Two electrons in an oblate quantum dot

Two electrons in a trap with frequencies 1, 1 and 1.8 have the relative Hamiltonian H = p² + ¼[x² + y² + 3.24z²] + λ/r on ℝ³, in oscillator units, with λ = 9. E₁ ≤ E₂ ≤ … are its singlet levels that are even in z, with angular momentum 2 about that axis.

Bounds, including ρ, are rounded outwards (lower ones down, upper ones up). Gaps come from the printed numbers.

At λ = 0, the levels 1.8(i + ½) + (j + 1), with i even and j = 2, 4, …, begin with 3.9 at (0, 2), 5.9 at (0, 4), 7.5 at (2, 2), 7.9 at (0, 6), 9.5 at (2, 4), 9.9 at (0, 8) and 11.1 at (4, 2). The tangent 9/r ≥ 13.5/3.14 − 4.5r²/3.14³ takes 0.5814 off each squared trap frequency, leaving modes 1.6305 and 0.6470. So E₁ ≥ 7.055 from 4.2994 + 0.5 × 1.6305 + 3 × 0.6470 and E₂ ≥ 8.349 from 4.2994 + 0.5 × 1.6305 + 5 × 0.6470.

Trial functions are rᵏ Y(l, m = 2) exp(−0.325r²), with θ the angle from the z axis and |l| ≤ k ≤ D. H sends rᵏ to [l(l + 1) − k(k + 1)]rᵏ⁻² + λrᵏ⁻¹ + (1.3k + 1.95)rᵏ + (−0.1725 + 0.56 cos²θ)rᵏ⁺², and between l = 2, 4 and 6, cos²θ has diagonal 1/7, 31/77, 5/11 and couplings √(4/147) and √(224/4719).

Levels rise with λ, and if Eₙ₊₁ ≥ ρ, a state with mean η < ρ and variance σ² proves Eₙ ≥ η − σ²/(ρ − η). So start from E₇ ≥ 11.1, and raise λ while the Ritz value of E₆ (D = 28) stays under that.
λ | Ritz values just below η | η − σ²/(ρ − η) | from here on
3.25 | 7.15, 8.67, 9.07, 10.56 | 11.0096 − (3.2×10⁻¹¹)/(11.1 − 11.0096) | E₆ ≥ 11.009
4.5 | 5.74, 7.61, 9.10, 9.51 | 10.9513 − (1.7×10⁻¹²)/(11.009 − 10.9513) | E₅ ≥ 10.951
8.5 | 7.19, 8.99, 10.41 | 10.8378 − (3.3×10⁻¹²)/(10.951 − 10.8378) | E₄ ≥ 10.837

At λ = 9, take ρ = 10.837. On the lowest three Ritz vectors, each negative eigenvalue μ of H − ρ against (H − ρ)² gives one of Lehmann's lower bounds ρ + 1/μ, from E₃ down. E₁'s gap is relative to its Coulomb shift 3.46.
D | functions | E₃ | E₂ | E₁ | σ² for E₁ | gap | time
4 | 4 | [7.59, 11.19] | [5.17, 10.16] | ≤ 7.471 | 0.47 | – | 6 ms
6 | 9 | [8.81, 10.69] | [7.76, 9.32] | [7.337, 7.368] | 0.064 | 0.90% | 8 ms
8 | 16 | [10.20, 10.59] | [9.091, 9.174] | [7.3568, 7.3586] | 0.0054 | 0.052% | 10 ms
12 | 36 | [10.5652, 10.5688] | [9.15444, 9.15514] | [7.3579202, 7.3579256] | 1.8×10⁻⁵ | 0.00016% | 30 ms
16 | 64 | [10.568708, 10.568723] | [9.1550402, 9.1550429] | [7.357924251, 7.357924263] | 3.8×10⁻⁸ | 3.5×10⁻⁷% | 40 ms
For E₁ alone, ρ = 8.349 would have served too. E₁'s trial state has weights 0.9081, 0.0851, 0.0064, 0.0004 in l = 2, 4, 6, 8, and under 0.0001 in each other l.